Quantum bond vibrations in an acyclic C₁₄H₁₆ skeleton

In a Su–Schrieffer–Heeger model without Coulomb terms, 14 π electrons in all, each of spin ½, move on 14 carbon atoms, bonded along 1–2–3–4–5–6–7–8–9, 3–14, 4–12–13, 5–10–11. The one-electron matrix h has −t on each of the 13 bonds, and each t is the coordinate of its own untruncated oscillator, with the potential (t − 1)²/κ and the quantum ω. In units of an unstrained bond's hopping, κ = 0.6 and ω = 0.05. Enclose the ground energy E, counted from the free oscillators' zero-point energy.

Bounds are rounded outwards (lower ones down, upper ones up), and both terms of a bond's energy are rounded so as to lower it. The tables' gaps come from the printed numbers.

At t = 1, det(x + h) = x¹⁴ − 13x¹² + 63x¹⁰ − 145x⁸ + 166x⁶ − 90x⁴ + 20x² − 1. The occupied Hückel levels are −2.254, −1.763, −1.466, −1.233, −0.783, −0.678, −0.262, which before rounding give −16.879. A Lewis structure that doubles 1–2, 3–14, 4–5, 6–7, 8–9, 10–11, 12–13, at t = 1.6, gives E ≤ −7·2.6 = −18.2.

At any geometry the electrons' energy is at least −tr|X|, with X = h − μ, and tr|X| ≤ tr(A + XA⁻¹X)/2 for every matrix A > 0. That is quadratic in the t's, so H lies above a set of softened harmonic oscillators. For μ = 0 and a diagonal A, each atom adds −A/2. A bond gains −ct², with c the mean of 1/A on its two atoms, and its ground energy is −c/(1 − κc) + (ω/2)(√(1 − κc) − 1).
A = 2, as in McClelland's bound, gives E ≥ −14·1 − 13(0.7143 + 0.0041) = −23.3392. Better, take A = 1.5 on the five atoms with one bond, 2 on the six atoms with two bonds and 2.4 on the three atoms with three bonds:
four bonds of type 1–2: c = 7/12, 1 − κc = 13/20, energy −0.8975 − 0.0049
one bond of type 1–3: c = 13/24, 1 − κc = 27/40, energy −0.8025 − 0.0045
two bonds of type 2–2: c = 1/2, 1 − κc = 7/10, energy −0.7143 − 0.0041
four bonds of type 2–3: c = 11/24, 1 − κc = 29/40, energy −0.6322 − 0.0038
two bonds of type 3–3: c = 5/12, 1 − κc = 3/4, energy −0.5556 − 0.0034
So E ≥ −(5·1.5 + 6·2 + 3·2.4)/2 − 4·0.9024 − 1·0.807 − 2·0.7184 − 4·0.636 − 2·0.559 = −22.8654.

From above, relaxing the bonds to t = 1 + κp, with p the bond order, moves the levels to −2.99, −2.41, −2.07, −1.79, −1.24, −1.12, −0.50, at an elastic cost of 3.729. From the unrounded levels, that determinant gives E ≤ −20.535, and mixing in states with one phonon and one electron–hole pair gives E ≤ −20.551 (20 ms). The unrounded levels' HOMO–LUMO gap goes from 0.524 to 1.003. The tables give upper minus lower bound relative to the upper bound's gain over Hückel, here 3.672. The choice A = |X|, with μ at the Fermi level, makes the inequality exact at one geometry. At the relaxed one its diagonal is 1.47, 1.88, 2.16, 1.96, 2.03, 1.78, 1.75, 1.91, 1.40, 1.89, 1.43, 1.90, 1.41, 1.30. The first two rows are worked above, and each later bound is a separate certificate with a full matrix A.
A | E ≥ | gap
a number | −23.3392 | 76%
by number of bonds | −22.8654 | 63%
|X| with every t ≈ 1.39 | −21.271 | 20%
|X| at the relaxed geometry | −20.622 | 1.9%
optimized (5 ms) | −20.622 | 1.9%

At the relaxed geometry the comparison potential touches the true one and is convex, so for classical nuclei that geometry is the global minimum (to 10⁻⁶ in energy). The optimized A leaves frequencies of 0.60, 0.63, 0.63, 0.66, 0.67, 0.72, 0.74, 0.80, 0.80, 0.83, 0.84, 0.85, 0.86 times ω. Against the determinant it loses 0.087, 0.81% of that in the potential's minimum and 99.19% in zero-point energy, while the phonon admixture gains 0.016. Uncertified:
bonds | Hückel p | relaxed t | mean t in the lower bound
1–2 | 0.91 | 1.56 | 1.56
2–3 | 0.41 | 1.20 | 1.20
3–4 | 0.42 | 1.22 | 1.22
3–14 | 0.80 | 1.51 | 1.51
4–5 | 0.62 | 1.43 | 1.42
4–12 | 0.47 | 1.24 | 1.24
5–6 | 0.50 | 1.26 | 1.26
5–10 | 0.44 | 1.23 | 1.23
6–7 | 0.76 | 1.50 | 1.49
7–8 | 0.49 | 1.25 | 1.25
8–9 | 0.86 | 1.54 | 1.54
10–11 | 0.89 | 1.55 | 1.55
12–13 | 0.87 | 1.55 | 1.54

one change | range of relaxed t | E ≥, relaxed A | E ≥, optimized A | E ≤ | gap
ω = 0.03 | as above | −20.588 | −20.588 | −20.545 | 1.2%
ω = 0.3 | as above | −21.053 | −21.030 | −20.621 | 11%
ω = 0.5 | as above | −21.397 | −21.339 | −20.668 | 18%
ω = 1 | as above | −22.257 | −22.064 | −20.763 | 33%
κ = 0.1 | 1.04 to 1.09 | −17.497 | −17.497 | −17.481 | 2.7%
κ = 0.2 | 1.08 to 1.18 | −18.117 | −18.116 | −18.088 | 2.3%
κ = 0.3 | 1.11 to 1.28 | −18.739 | −18.739 | −18.698 | 2.3%
κ = 1.2 | 1.35 to 2.15 | −24.461 | −24.460 | −24.350 | 1.5%
κ = 1.5 | 1.40 to 2.44 | −26.414 | −26.413 | −26.290 | 1.3%